A Jastrow factor for the transverse-field Ising model on two fused pentagons

Each site has a spin ½ with Pauli matrices X, Y, Z, and a string is a product of these. Enclose the lowest eigenvalue E₀ of
  (a) H = −2Z₁Z₂ − 4Z₁Z₅ − Z₁Z₈ − Z₂Z₃ − 4Z₃Z₄ − 4Z₄Z₅ − 2Z₅Z₆ − 2Z₆Z₇ − 4Z₇Z₈ − 2X₁ − 3X₂ − X₃ − 3X₄ − 3X₅ − X₆ − X₇ − 3X₈
  (b) H = −2Z₁Z₂ − Z₁Z₅ − Z₁Z₈ − Z₂Z₃ − Z₃Z₄ − 2Z₄Z₅ − Z₅Z₆ − Z₆Z₇ − Z₇Z₈ − 3X₁ − 4X₂ − 2X₃ − 4X₄ − 3X₅ − 3X₆ − 4X₇ − 3X₈

Bounds are rounded outwards (lower ones down, upper ones up). Percentages come from the rounded numbers as printed.

(a) Call a bond broken if its ZZ term is positive, and let ψ be the product of a factor x for each broken bond. No off-diagonal element of H is positive, so the least value of Hψ/ψ is a lower bound (Barta). Flipping a spin multiplies ψ by x for each of its bonds that breaks, and by 1/x for each that heals. Divide the size of each ZZ coupling into shares for its first and second site. Then Hψ/ψ is a sum over sites of a field term, the coefficient of X times those factors, and a bond term, the shares of the broken bonds minus those of the others. Each site can be minimized separately. Take
bond | x | shares of its two sites
1–2 | 2/3 | 1/4, 7/4
1–5 | 3/5 | 2, 2
1–8 | 3/4 | 1/2, 1/2
2–3 | 2/3 | 3/4, 1/4
3–4 | 2/5 | 3/2, 5/2
4–5 | 3/4 | 2, 2
5–6 | 3/5 | 1, 1
6–7 | 1/2 | 1/2, 3/2
7–8 | 1/2 | 1/2, 7/2
Each line names a site's bonds, and gives its field term plus its bond term for every pattern, in binary order with 1 for broken (00, 01, 10, 11 for two bonds):
  site 1 (1–2, 1–5, 1–8), x = (2/3, 3/5, 3/4), shares (1/4, 2, 1/2): −3/5 − 11/4, −16/15 − 7/4, −5/3 + 5/4, −80/27 + 9/4, −27/20 − 9/4, −12/5 − 5/4, −15/4 + 7/4, −20/3 + 11/4; least −47/12
  site 2 (1–2, 2–3), x = (2/3, 2/3), shares (7/4, 3/4): −4/3 − 5/2, −3 − 1, −3 + 1, −27/4 + 5/2; least −17/4
  site 3 (2–3, 3–4), x = (2/3, 2/5), shares (1/4, 3/2): −4/15 − 7/4, −5/3 + 5/4, −3/5 − 5/4, −15/4 + 7/4; least −121/60
  site 4 (3–4, 4–5), x = (2/5, 3/4), shares (5/2, 2): −9/10 − 9/2, −8/5 − 1/2, −45/8 + 1/2, −10 + 9/2; least −11/2
  site 5 (1–5, 4–5, 5–6), x = (3/5, 3/4, 3/5), shares (2, 2, 1): −81/100 − 5, −9/4 − 3, −36/25 − 1, −4 + 1, −9/4 − 1, −25/4 + 1, −4 + 3, −100/9 + 5; least −55/9
  site 6 (5–6, 6–7), x = (3/5, 1/2), shares (1, 1/2): −3/10 − 3/2, −6/5 − 1/2, −5/6 + 1/2, −10/3 + 3/2; least −11/6
  site 7 (6–7, 7–8), x = (1/2, 1/2), shares (3/2, 1/2): −1/4 − 2, −1 − 1, −1 + 1, −4 + 2; least −9/4
  site 8 (1–8, 7–8), x = (3/4, 1/2), shares (1/2, 7/2): −9/8 − 4, −9/2 + 3, −2 − 3, −8 + 4; least −41/8
So E₀ ≥ −47/12 − 17/4 − 121/60 − 11/2 − 55/9 − 11/6 − 9/4 − 41/8 ≥ −31.0028.

For an upper bound, take these blocks side by side (unnormalized, with Z = 1 on ↑):
  |↑↑⟩ + |↑↓⟩ + 3|↓↑⟩ + 7|↓↓⟩ on sites 1 and 2, with ⟨X₁⟩ = 1/3, ⟨Z₁⟩ = −14/15, ⟨X₂⟩ = 11/15, ⟨Z₂⟩ = −2/3, ⟨Z₁Z₂⟩ = 2/3
  |↑↓↓⟩ + |↓↑↓⟩ + |↓↓↑⟩ + 7|↓↓↓⟩ on sites 3, 4 and 5, with ⟨X₃⟩ = ⟨X₄⟩ = ⟨X₅⟩ = 7/26, ⟨Z₃⟩ = ⟨Z₅⟩ = −25/26, ⟨Z₃Z₄⟩ = ⟨Z₄Z₅⟩ = 12/13
  |↑↓↓⟩ + |↓↑↑⟩ + |↓↑↓⟩ + 2|↓↓↑⟩ + 7|↓↓↓⟩ on sites 6, 7 and 8, with ⟨X₆⟩ = 1/4, ⟨Z₆⟩ = −27/28, ⟨X₇⟩ = 9/28, ⟨X₈⟩ = 15/28, ⟨Z₈⟩ = −23/28, ⟨Z₆Z₇⟩ = 25/28, ⟨Z₇Z₈⟩ = 23/28
A term's mean is the product of its parts' means in the blocks. This gives ⟨H⟩ = −2·(2/3) − 4·(−14/15)·(−25/26) − (−14/15)·(−23/28) − (−2/3)·(−25/26) − 4·(12/13) − 4·(12/13) − 2·(−25/26)·(−27/28) − 2·(25/28) − 4·(23/28) − 2·(1/3) − 3·(11/15) − 7/26 − 3·(7/26) − 3·(7/26) − 1/4 − 9/28 − 3·(15/28) ≤ −27.5710.

Hence −31.0028 ≤ E₀ ≤ −27.5710, a gap of 12% of the trial energy's depth below the spectrum's mean (at 0). Numerically (uncertified) E₀ ≈ −27.8097, so the lower bound has 93% of the slack.

(b) Take
bond | x | shares of its two sites
1–2 | 4/5 | 3/4, 5/4
1–5 | 7/8 | 1/2, 1/2
1–8 | 4/5 | 1/2, 1/2
2–3 | 4/5 | 3/4, 1/4
3–4 | 4/5 | 1/2, 1/2
4–5 | 4/5 | 5/4, 3/4
5–6 | 4/5 | 1/2, 1/2
6–7 | 6/7 | 1/2, 1/2
7–8 | 6/7 | 1/2, 1/2
The site terms are
  site 1 (1–2, 1–5, 1–8), x = (4/5, 7/8, 4/5), shares (3/4, 1/2, 1/2): −42/25 − 7/4, −21/8 − 3/4, −384/175 − 3/4, −24/7 + 1/4, −21/8 − 1/4, −525/128 + 3/4, −24/7 + 3/4, −75/14 + 7/4; least −101/28
  site 2 (1–2, 2–3), x = (4/5, 4/5), shares (5/4, 3/4): −64/25 − 2, −4 − 1/2, −4 + 1/2, −25/4 + 2; least −114/25
  site 3 (2–3, 3–4), x = (4/5, 4/5), shares (1/4, 1/2): −32/25 − 3/4, −2 + 1/4, −2 − 1/4, −25/8 + 3/4; least −19/8
  site 4 (3–4, 4–5), x = (4/5, 4/5), shares (1/2, 5/4): −64/25 − 7/4, −4 + 3/4, −4 − 3/4, −25/4 + 7/4; least −19/4
  site 5 (1–5, 4–5, 5–6), x = (7/8, 4/5, 4/5), shares (1/2, 3/4, 1/2): −42/25 − 7/4, −21/8 − 3/4, −21/8 − 1/4, −525/128 + 3/4, −384/175 − 3/4, −24/7 + 1/4, −24/7 + 3/4, −75/14 + 7/4; least −101/28
  sites 6 (5–6, 6–7) and 8 (1–8, 7–8), x = (4/5, 6/7), shares (1/2, 1/2): −72/35 − 1, −14/5, −45/14, −35/8 + 1; least −27/8
  site 7 (6–7, 7–8), x = (6/7, 6/7), shares (1/2, 1/2): −144/49 − 1, −4, −4, −49/9 + 1; least −40/9
So E₀ ≥ −101/28 − 114/25 − 19/8 − 19/4 − 101/28 − 27/8 − 40/9 − 27/8 ≥ −30.0938.

For an upper bound, take these blocks side by side:
  4|↑↑⟩ + 3|↑↓⟩ + 3|↓↑⟩ + 4|↓↓⟩ on sites 1 and 2, with ⟨X₁⟩ = ⟨X₂⟩ = 24/25, ⟨Z₁⟩ = ⟨Z₂⟩ = 0, ⟨Z₁Z₂⟩ = 7/25
  5|↑↑↑⟩ + 4|↑↑↓⟩ + 3|↑↓↑⟩ + 4|↑↓↓⟩ + 4|↓↑↑⟩ + 3|↓↑↓⟩ + 4|↓↓↑⟩ + 5|↓↓↓⟩ on sites 3, 4 and 5, with ⟨X₃⟩ = ⟨X₅⟩ = 32/33, ⟨Z₃⟩ = ⟨Z₅⟩ = 0, ⟨X₄⟩ = 31/33, ⟨Z₃Z₄⟩ = ⟨Z₄Z₅⟩ = 8/33
  5|↑↑↑⟩ + 4|↑↑↓⟩ + 4|↑↓↑⟩ + 4|↑↓↓⟩ + 4|↓↑↑⟩ + 4|↓↑↓⟩ + 4|↓↓↑⟩ + 5|↓↓↓⟩ on sites 6, 7 and 8, with ⟨X₆⟩ = ⟨X₇⟩ = ⟨X₈⟩ = 72/73, ⟨Z₆⟩ = ⟨Z₈⟩ = 0, ⟨Z₆Z₇⟩ = ⟨Z₇Z₈⟩ = 9/73
This gives ⟨H⟩ = −2·(7/25) − 8/33 − 2·(8/33) − 9/73 − 9/73 − 3·(24/25) − 4·(24/25) − 2·(32/33) − 4·(31/33) − 3·(32/33) − 3·(72/73) − 4·(72/73) − 3·(72/73) ≤ −26.7229.

Hence −30.0938 ≤ E₀ ≤ −26.7229, a gap of 13% of the trial energy's depth below the spectrum's mean (at 0). Numerically E₀ ≈ −27.1607, so the lower bound has 87% of the slack.